14 + 6 unequal charges on the sphere S² with the inverse-cube repulsion 1/r³

20 classical particles lie on the unit sphere in ℝ³: 14 of kind A with charge q = 1 and 6 of kind B with charge q = 2. A pair at chord distance r has the energy qq′ times 1/r³. Enclose the lowest total energy E₀.

Bounds are rounded outwards (lower ones down, upper ones up). Unless stated otherwise, gaps come from the printed bounds.

With t = x·y = 1 − r²/2, two unit charges have f(t) = 1/(2 − 2t)^(3/2). The zonal polynomials of S² are P₁ = t, P₂ = (3t² − 1)/2, P₃ = (5t³ − 3t)/2, P₄ = (35t⁴ − 30t² + 3)/8, … By the addition theorem, Σ_ij z_i z_j P_k(t_ij) ≥ 0 for any weights z.

First take z = q. Then any h = Σ c_k P_k ≤ f with c₁, c₂, … ≥ 0 gives E₀ ≥ [676c₀ − 38h(1)]/2, as Σq = 26 and Σq² = 38. That is the Delsarte–Yudin problem for M = 338/19 ≈ 17.789 equal particles. If their low multipoles vanished, a particle's partners would have Σ t^j = M⟨t^j⟩ − 1, with the uniform average ⟨t^j⟩, that is −1, 4.9298, −1, 2.5579, −1, 1.5414, … The best h of degree m touches f at the nodes t of their Gauss or Radau rule, with weights w, and proves 19 Σ w f. The table uses the unrounded t and w.
m | t (w) | f(t) | lower bound
1 | −0.060 (16.79) | 0.3242 | 103
2 | −1 (4.15), 0.249 (12.64) | 0.1250, 0.5431 | 140.3
3 | −0.611 (8.19), 0.466 (8.6) | 0.1729, 0.9066 | 174.9
4 | −1 (1.77), −0.360 (8.27), 0.556 (6.74) | 0.1250, 0.2230, 1.195 | 192.4
5 | −0.810 (4.19), −0.139 (7.05), 0.607 (5.55) | 0.1452, 0.2909, 1.436 | 202.0
6 | −1 (0.71), −0.705 (4.35), −0.075 (6.43), 0.617 (5.29) | 0.1250, 0.1587, 0.3171, 1.491 | 203.58

A single h touches f at the same t for all pairs, whatever their charges. Instead give pairs of the kinds a and b their own h_ab = c_ab + Σ G_k[a, b] P_k ≤ f. If the matrices G_k are positive semidefinite, each multipole term T_k = ½ Σ_ij q_i q_j G_k[a_i, a_j] P_k(t_ij) is nonnegative, and E is a constant plus Σ_pairs qq′(f − h_ab) + Σ T_k. A certificate of degree 4, checked in interval arithmetic, is
h_AA = 0.8829 + 1.732 P₁ + 1.603 P₂ + 1.108 P₃ + 0.479 P₄
h_AB = 0.8344 + 1.505 P₁ + 1.295 P₂ + 0.795 P₃ + 0.295 P₄
h_BB = 0.7769 + 1.308 P₁ + 1.047 P₂ + 0.573 P₃ + 0.182 P₄
The G_k pass an exact positivity test, with determinants 0.00043, 0.0013, 0.0029, 0.00015. The constant is qq′c_ab for each pair, less ½q² Σ_k G_k[a, a] for each particle:
E₀ ≥ 91 × 0.8829 + 168 × 0.8344 + 60 × 0.7769 − 7 × 4.922 − 12 × 3.11 = 195.3631.

Semidefinite programs give the best certificates. The middle columns are the dual optimum's nearest shell with at least 0.05 partners, as t (partners), and are uncertified.
degree | A around A | A around B | B around B | lower bound | seconds
1 | −0.024 (13) | −0.063 (14) | −0.103 (5) | 103 | 0.05
2 | 0.297 (9.25) | 0.244 (11.25) | 0.187 (3.37) | 140.8 | 0.09
4 | 0.623 (5.18) | 0.549 (5.49) | 0.462 (2.23) | 195.5 | 0.2
5 | 0.687 (3.94) | 0.602 (4.69) | 0.497 (1.87) | 207.45 | 0.1
7 | 0.708 (2.83) | 0.623 (5.51) | 0.506 (0.7) | 211.39 | 0.2
12 | 0.705 (2.76) | 0.628 (5.54) | 0.524 (0.49) | 211.707 | 0.5
20 | 0.704 (2.77) | 0.628 (5.52) | 0.525 (0.5) | 211.713 | 1.2

The best of 800 numerical descents (point group D6h) has its nearest pairs in these ranges (up to four in a row).
pairs | t (partners) | energy of all such pairs
A around A | 0.73 to 0.69 (3.43), 0.2 (1.71), 0.06 (0.86), −0.06 (0.86) | 73.2104
A around B | 0.63 (4), 0 (6), −0.63 (4) | 109.2434
B around B | 0.5 (2), −0.5 (2), −1 (1) | 30.1188
So 211.713 ≤ E₀ ≤ 212.573. Relative to the upper bound, the gap is 4.2% with a single h of degree 6, and with matrices 52% at degree 1, 34% at 2, 8.0% at 4, 2.4% at 5, 0.56% at 7, 0.41% at 12 and 0.40% at 20.

From unrounded values, the last gap comes from f − h on AA pairs (29%), T₄ (22%), T₂ (20%), T₆ (12%) and other terms, each no larger (17% in all). In the degree-20 certificate, the top eigenvectors of G₁, G₂, …, times the charges, weight a B 1.64, 1.5, 1.34, 1.13, 0.87, 0.49, −0.21 times as much as an A, against the charge ratio 2.